Hydrogen in a quarter ball with a harmonic potential and a Neumann wall: local-energy bounds

In atomic units, H = −½∇² − 1/r + 0.0002r² acts in the 3D continuum region r < 12, 0 < φ < π/2, with ∂ψ/∂r = 0 at r = 12 and ψ = 0 on the flat part of the boundary. Bound E, the lowest level with the angular factor sin²θ sin 2φ, from both sides. Levels are counted within that sector.

Bounds are rounded outwards (lower ones down, upper ones up). Gaps come from the printed numbers.

The angular factor is an eigenfunction of the angular Laplacian with eigenvalue −6. Put r = 12x and write the radial function as r² f(x). On 0 < x < 1,
  Hf = [−625x f″ − 3750f′ − (15000 − 5184x³)f]/(180000x).
The boundary condition is f′(1) = −2f(1). If f > 0 inside, E lies between the extremes of the local energy e = Hf/f (Barta). For e to stay finite, f needs f′(0) = −4f(0) (the cusp).

For f = a₀ + a₁x + a₂x² that means 4a₀ + a₁ = 0 and 2a₀ + 3a₁ + 4a₂ = 0, so f = 2 − 8x + 5x². It has a zero between 0 and 1/2, since f(1/2) = −3/4, and gives no bound.

Degree 6 allows:
  f = 37 − 148x + 288x² − 343x³ + 257x⁴ − 111x⁵ + 21x⁶,
  f′ = −148 + 576x − 1029x² + 1028x³ − 555x⁴ + 126x⁵,
  f″ = 576 − 2058x + 3084x² − 2220x³ + 630x⁴,
  180000x·Hf = −300000x + 825000x² − 445692x³ − 1153482x⁴ + 2291742x⁵ − 2093112x⁶ + 1332288x⁷ − 575424x⁸ + 108864x⁹,
  e = (−50000 + 137500x − 74282x² − 192247x³ + 381957x⁴ − 348852x⁵ + 222048x⁶ − 95904x⁷ + 18144x⁸)/(1110000 − 4440000x + 8640000x² − 10290000x³ + 7710000x⁴ − 3330000x⁵ + 630000x⁶).
Expand both polynomials in x^j(1 − x)^(8 − j):
j | numerator | denominator | ratio
0 | −50000 | 1110000 | −0.0450
1 | −262500 | 4440000 | −0.0591
2 | −511782 | 8640000 | −0.0592
3 | −550439 | 10470000 | −0.0526
4 | −381008 | 8160000 | −0.0467
5 | −216634 | 4170000 | −0.0520
6 | −81966 | 1440000 | −0.0569
7 | −14963 | 300000 | −0.0499
8 | −1636 | 30000 | −0.0545
The denominators are positive, so f has no other zero and e is a weighted mean of the ratios. Rows 2 and 0, rounded outwards, prove −0.0593 ≤ E ≤ −0.0450. Subdivision sharpens that to −0.0550 ≤ E ≤ −0.0450, with e least near x = 0.33.

Degree 8 does better:
  f = 112 − 448x + 889x² − 1162x³ + 1119x⁴ − 811x⁵ + 419x⁶ − 135x⁷ + 20x⁸,
  f′ = −448 + 1778x − 3486x² + 4476x³ − 4055x⁴ + 2514x⁵ − 945x⁶ + 160x⁷,
  f″ = 1778 − 6972x + 13428x² − 16220x³ + 12570x⁴ − 5670x⁵ + 1120x⁶,
  180000x·Hf = −1058750x + 4095000x² − 7166892x³ + 6236318x⁴ − 510174x⁵ − 5221308x⁶ + 6525896x⁷ − 4504224x⁸ + 2172096x⁹ − 699840x¹⁰ + 103680x¹¹,
  e = (−529375 + 2047500x − 3583446x² + 3118159x³ − 255087x⁴ − 2610654x⁵ + 3262948x⁶ − 2252112x⁷ + 1086048x⁸ − 349920x⁹ + 51840x¹⁰)/(10080000 − 40320000x + 80010000x² − 104580000x³ + 100710000x⁴ − 72990000x⁵ + 37710000x⁶ − 12150000x⁷ + 1800000x⁸).
Expand both polynomials in x^j(1 − x)^(10 − j):
j | numerator | denominator | ratio
0 | −529375 | 10080000 | −0.05252
1 | −3246250 | 60480000 | −0.05367
2 | −8977821 | 170730000 | −0.05258
3 | −15364409 | 293580000 | −0.05233
4 | −17943212 | 338850000 | −0.05295
5 | −14750313 | 275490000 | −0.05354
6 | −8506032 | 160290000 | −0.05307
7 | −3481011 | 65970000 | −0.05277
8 | −992469 | 18540000 | −0.05353
9 | −172865 | 3240000 | −0.05335
10 | −14099 | 270000 | −0.05222
Rows 1 and 10, rounded outwards, prove −0.05368 ≤ E ≤ −0.05221. Subdivision sharpens that to −0.05315 ≤ E ≤ −0.05221, with e least near x = 0.80.

The next level in the sector is Δ ≈ 0.0867 higher. Polynomials fitted to flatten e about a numerical solution's energy, checked exactly, give:
degree | lower | upper | gap/Δ | seconds
4 | −0.101 | −0.010 | 1.0 | 0.007
6 | −0.0550 | −0.0508 | 0.048 | 0.009
8 | −0.05303 | −0.05291 | 0.0014 | 0.01
10 | −0.0529753 | −0.0529731 | 2.5e-5 | 0.02
13 | −0.0529742424 | −0.0529742383 | 4.7e-8 | 0.03

At E ≈ −0.05297 the eigenfunction's series begins 1 − 4x + 7.95x² − 10.5x³ + 10.6x⁴ − 8.95x⁵, and f/112 begins 1 − 4x + 7.94x² − 10.4x³ + 9.99x⁴ − 7.24x⁵. The printed f of degree 8 has ⟨r⟩ ≈ 8.792, against 8.790 for the eigenfunction (both uncertified). Its bounds are 0.011 Δ apart, while its mean energy is only 1.0e-6 Δ above E (from unrounded values).

The sector's lowest level of H + g/r is concave in g, with slope ⟨1/r⟩. Local-energy bounds put it above −0.0517349 at g = 0.01, above −0.0542179 at g = −0.01 and below −0.0529742 at g = 0. The two chords give 0.12393 ≤ ⟨1/r⟩ ≤ 0.12437.